Heat-bath dynamics of the Blume–Emery–Griffiths chain

Each site of an infinite chain has a spin +, 0 or −. A configuration's weight has a factor 1/4 for each bond +− or −+ and 2 for each spin +. At rate 1 each site is redrawn given all the others. Bound the generator's gap Δ in equilibrium.

All bounds are rounded outwards (lower ones down, upper ones up). The percentage width comes from the printed bounds, as does the percentage after “at least”, which is rounded down.

Minus the generator is H = Σhᵢ, with projectors hᵢ = 1 − (conditional average over site i). In each context, with a dot for that site, the odds of +:0:− are
32:16:1 in +·+
8:4:1 in +·0 0·+
2:4:1 in +·− −·+
2:1:1 in 0·0
1:2:2 in 0·− −·0
1:8:8 in −·−

Path coupling gives Δ ≥ κ if a one-site difference between two copies always heals faster, by κ, than it spreads. The difference heals at rate 1, and spreads at the total variation by which it shifts a neighbour's law. When the site beyond is +, 0, −, that is:
difference | either side | worst total
+/0 | 36/637, 9/52, 9/35 | 18/35
+/− | 18/49, 27/65, 39/119 | 54/65
0/− | 30/91, 3/10, 12/85 | 60/91
So κ = 1 − 54/65 = 11/65.

H² is H plus anticommutators, and only nearby ones can be negative. They obey {hᵢ,hⱼ} ≥ −c(hᵢ + hⱼ), with c the largest canonical correlation below 1 between the two sites, given the rest. The leading cases, one for each nonzero value:
context | joint weights | c²
+··+ | [[64,32,2], [32,16,4], [2,4,1]] | 0.03573
+··0 | [[32,16,4], [16,8,8], [1,2,2]] | 289835x² − 25578x + 162 = 0, x = 0.08138
+··− | [[32,64,16], [16,32,32], [1,8,8]] | 0.09552
0··0 | [[8,4,1], [4,2,2], [1,2,2]] | 67600x² − 9441x + 81 = 0, x = 0.1305
0··− | [[8,16,4], [4,8,8], [1,8,8]] | 77350x² − 9441x + 81 = 0, x = 0.1128
−··− | [[2,4,1], [4,8,8], [1,8,8]] | 354025x² − 30069x + 324 = 0, x = 0.07227
So c ≤ 0.362: H² ≥ (1 − 2c)H gives Δ ≥ 0.276.

The transfer matrix on +, 0, − is [[8,4,1], [8,4,4], [2,4,4]]/4. From (x − 1)(8x² − 24x − 9) = 0 its top eigenvalue is (6 + 3√6)/4, with left vector (1, 0.5798, 0.3551) and right (1, 1.160, 0.7101). Unrounded, these give P(++) = 0.3114, P(+0) = 0.1806, P(+−) = 0.0276, P(0+) = 0.1806, P(00) = 0.1047, P(0−) = 0.0641, P(−+) = 0.0276, P(−0) = 0.0641, P(−−) = 0.0393.

Upper bounds. A test function Σₓe^(ikx)uₓ gives Δ ≤ f/S, its Dirichlet form over its variance, per site. Below, [w] is 1 where the string w occurs and 0 elsewhere. For u = spin at k = 0, f sums probability × rate × |change|² over one direction of each move that contributes: +(0→+)+ 0.0933 × 32/49 × 1; +(0→+)0 0.0541 × 8/13 × 1; +(0→+)− 0.0331 × 2/7 × 1; +(−→+)+ 0.00583 × 32/49 × 4; +(−→+)0 0.0135 × 8/13 × 4; +(−→+)− 0.00828 × 2/7 × 4; +(−→0)+ 0.00583 × 16/49 × 1; +(−→0)0 0.0135 × 4/13 × 1; +(−→0)− 0.00828 × 4/7 × 1; 0(0→+)+ 0.0541 × 8/13 × 1; 0(0→+)0 0.0314 × 1/2 × 1; 0(0→+)− 0.0192 × 1/5 × 1; 0(−→+)+ 0.0135 × 8/13 × 4; 0(−→+)0 0.0314 × 1/2 × 4; 0(−→+)− 0.0192 × 1/5 × 4; 0(−→0)+ 0.0135 × 4/13 × 1; 0(−→0)0 0.0314 × 1/4 × 1; 0(−→0)− 0.0192 × 2/5 × 1; −(0→+)+ 0.0331 × 2/7 × 1; −(0→+)0 0.0192 × 1/5 × 1; −(0→+)− 0.0118 × 1/17 × 1; −(−→+)+ 0.00828 × 2/7 × 4; −(−→+)0 0.0192 × 1/5 × 4; −(−→+)− 0.0118 × 1/17 × 4; −(−→0)+ 0.00828 × 4/7 × 1; −(−→0)0 0.0192 × 2/5 × 1; −(−→0)− 0.0118 × 8/17 × 1. S is the Fourier sum of the covariances at all distances, and both come from unrounded values. The best few distinct bounds from each length of string, with k the best multiple of π/2 or π/3 for each u:
u | mean | covariance at distance 0, 1, … | k | S | f | Δ ≤
spin | 0.389 | 0.500, 0.144, 0.0438 | 0 | 0.913 | 0.416 | 0.456
[+] | 0.520 | 0.250, 0.0414, 0.0158 | 0 | 0.377 | 0.220 | 0.584
[−] | 0.131 | 0.114, 0.0221, 0.00784 | 0 | 0.180 | 0.0977 | 0.543
[+] − [0] | 0.170 | 0.840, 0.0260, 0.0306 | 0 | 0.973 | 0.780 | 0.802
[++] | 0.311 | 0.214, 0.0897, 0.0149 | 0 | 0.4394 | 0.3659 | 0.833
[−−] | 0.0393 | 0.0377, 0.0102, 0.00198 | 0 | 0.06411 | 0.06217 | 0.970
[+++] | 0.187 | 0.152, 0.0770, 0.0322 | 0 | 0.387 | 0.408 | 1.06
[+0+] | 0.0933 | 0.0846, −0.00871, 0.00805 | π | 0.116 | 0.163 | 1.41
Optimizing u on 2, 3, 4, 5 sites (6, 18, 54, 162 parameters, 0.09 s) gives Δ ≤ 0.4451, 0.4417, 0.4414, 0.4414 at k = 0.

Lower bounds. Let εₘ be the least nonzero level of m consecutive terms with the worst fixed boundary. Terms more than 1 apart commute, so their products are ≥ 0, and ‖h‖ ≤ 1. Squaring the block and adding its translates, as Knabe did, then gives Δ ≥ (mεₘ − 1)/(m − 1). Gosset and Mozgunov's weights j(m + 1 − j) on the terms give (35/32)(ε₅ − 1/7) at m = 5. A semidefinite program also finds a γ for which H² − γH splits into positive m-term pieces and positive distant products, so Δ ≥ γ.
m | largest matrix | εₘ ≥ | that boundary | Knabe | Gosset–Mozgunov | unknowns in the program | γ | seconds
2 | 9 | 0.6387 | 0…0 | 0.2774 | 0.2774 | 27 | 0.368 | 0.03
3 | 27 | 0.5498 | 0…0 | 0.3247 | 0.346 | 324 | 0.4322 | 0.09
4 | 81 | 0.5083 | −…− | 0.3444 | 0.367 | 3159 | 0.4396 | 8
5 | 243 | 0.4831 | −…− | 0.353 | 0.372 | – | not run | 0.4

So 0.4396 ≤ Δ ≤ 0.4414, a width of 0.41% of the upper bound. The level ε₅ exceeds Δ by at least 9.4%.